Bounds along a uniform stretch of He₂H₂⁴⁺ (line)

Two electrons move in the continuum around fixed nuclei: He(1), H(1), H(2) and He(2) lie on a line in that order, with spacing R. In atomic units Ĥ = h₁ + h₂ + 1/r₁₂ + 8.3333…/R, with h = −∇²/2 − 2/r_He(1) − 1/r_H(1) − 1/r_H(2) − 2/r_He(2), and the last term of Ĥ is the Coulomb energy among the centres. A third electron is also added, with its own h and repulsions. The point group is D∞h, of whose rotations about the z axis only multiples of 45° are used to sort the states. Enclose the lowest singlet, triplet, doublet and quartet at R = 0.8, 1.5 and 2.5, and the two-electron levels between those sizes.

Bounds are rounded outwards (lower ones down, upper ones up), with a²L rounded down and the tangents' coefficients up. Gaps come from the printed numbers.

Certified lower bounds on the lowest few levels of h are:

R | 1σg | 1σu | 2σg | 2σu | 1πu
0.8 | −5.227 | −4.602 | −3.104 | −1.886 | −2.683
1.5 | −3.565 | −3.505 | −2.804 | −2.063 | −1.938
2.5 | −2.8811 | −2.8806 | −2.1130 | −1.8756 | −1.4224

The electrons' repulsion is positive, so filling those levels gives a lower bound, called bare. Bazley's bound restores part of the repulsion, by the Cauchy–Schwarz inequality 1/r₁₂ ≥ (Q r₁₂ Q)⁻¹ on a set Q of orbital pairs. Correlated Gaussians give the upper bound. If that lies below Bazley's bound ρ on the next level of the same symmetry (or a later one, if several are treated together), their residual, weighted by the inverse kinetic energy, gives a third lower bound (Temple and Lehmann). The lowest singlet has no node and so is totally symmetric, while for other spins the lower bounds are taken over every symmetry and Gaussians are tried in the likeliest. The leading configurations' weights are uncertified. These first tables omit the Coulomb energy among the centres, and give in brackets the gap to the upper bound as a share of the trial function's mean electron repulsion W.

R | lowest singlet found | W | bare | Bazley | ρ | best enclosure
0.8 | ¹Σg⁺ (1σg)² 92%, (1σu)² 6% | 0.758 | −10.454 | −9.599 (3.5%) | −8.337 | [−9.5721779, −9.5721659] (0.0016%)
1.5 | ¹Σg⁺ (1σg)² 57%, (1σu)² 41% | 0.262 | −7.130 | −6.813 (1.8%) | −6.182 | [−6.8083595, −6.8083449] (0.0056%)
2.5 | ¹Σg⁺ (1σg)² 50%, (1σu)² 49% | 0.136 | −5.7622 | −5.6253 (5.1%) | −4.832 | [−5.61838456, −5.61837693] (0.0056%)

R | lowest triplet found | W | bare | Bazley | ρ | best enclosure
0.8 | ³Σu⁺ 1σg 1σu 99% | 0.546 | −9.829 | −9.270 (1.2%) | −7.091 | [−9.26322806, −9.26322302] (0.00092%)
1.5 | ³Σu⁺ 1σg 1σu 99% | 0.256 | −7.070 | −6.809 (1.7%) | −5.886 | [−6.80456296, −6.80455815] (0.0019%)
2.5 | ³Σu⁺ 1σg 1σu over 99% | 0.136 | −5.7617 | −5.6253 (5.1%) | −4.738 | [−5.61838224, −5.61837663] (0.0041%)

R | lowest doublet found | W | bare | Bazley | ρ | best enclosure
0.8 | ²Σu⁺ | 2.225 | −15.056 | −12.757 (3.6%) | −10.767 | [−12.68640, −12.67734] (0.41%)
1.5 | ²Σu⁺ | 1.353 | −10.635 | −9.197 (4.0%) | −8.504 | [−9.1760, −9.1433] (2.4%)
2.5 | ²Σu⁺ | 1.063 | −8.6428 | −7.427 (9.4%) | −7.124 | [−7.418, −7.3276] (8.5%)

R | lowest quartet found | W | bare | Bazley | ρ | best enclosure
0.8 | ⁴Σu⁺ | 1.800 | −12.933 | −11.092 (1.8%) | −10.483 | [−11.0822, −11.0603] (1.2%)
1.5 | ⁴Σu⁺ | 1.130 | −9.874 | −8.734 (1.5%) | −7.746 | [−8.72216, −8.71666] (0.49%)
2.5 | ⁴Σu⁺ | 0.705 | −7.8747 | −7.168 (2.2%) | −6.466 | [−7.15660, −7.15220] (0.62%)

R | triplet − singlet with Bazley's bounds | with the best
0.8 | [0.3021659, 0.33577698] | [0.30893784, 0.30895488]
1.5 | [−0.0006551, 0.00844185] | [0.00378194, 0.00380135]
2.5 | [−0.00692307, 0.00692337] | [−0.00000531, 0.00000793]

Scaling lengths by R turns R²Ĥ into a kinetic energy plus R times a fixed potential, so for the total energy R²E is concave. At each size a, adding the centres' unrounded energy gives totals L ≤ E ≤ U. Chords of a²L bound R²E from below, and the trial function, of kinetic energy T, gives the tangent a²T + a(U − T)R from above. U is raised by 0.0001, which covers the rounding of T for R ≥ a/2.

a | singlet [L, U] | T | a²L | tangent | halfway to the next size
0.8 | [0.8444, 0.8447] | 3.8564 | 0.5404 | 2.4681 − 2.4093R | E(1.15) ∈ [−0.87, −0.22]
1.5 | [−1.2529, −1.2526] | 3.6943 | −2.8191 | 8.3122 − 7.4203R | E(2) ∈ [−2.14, −1.63]
2.5 | [−2.2851, −2.2849] | 3.9338 | −14.2819 | 24.5863 − 15.5467R | —

a | triplet [L, U] | T | a²L | tangent | halfway to the next size
0.8 | [1.1534, 1.1536] | 4.7195 | 0.7381 | 3.0205 − 2.8527R | E(1.15) ∈ [−0.79, −0.19]
1.5 | [−1.2491, −1.2489] | 3.7354 | −2.8105 | 8.4047 − 7.4764R | E(2) ∈ [−2.14, −1.63]
2.5 | [−2.2851, −2.2849] | 3.9338 | −14.2819 | 24.5863 − 15.5467R | —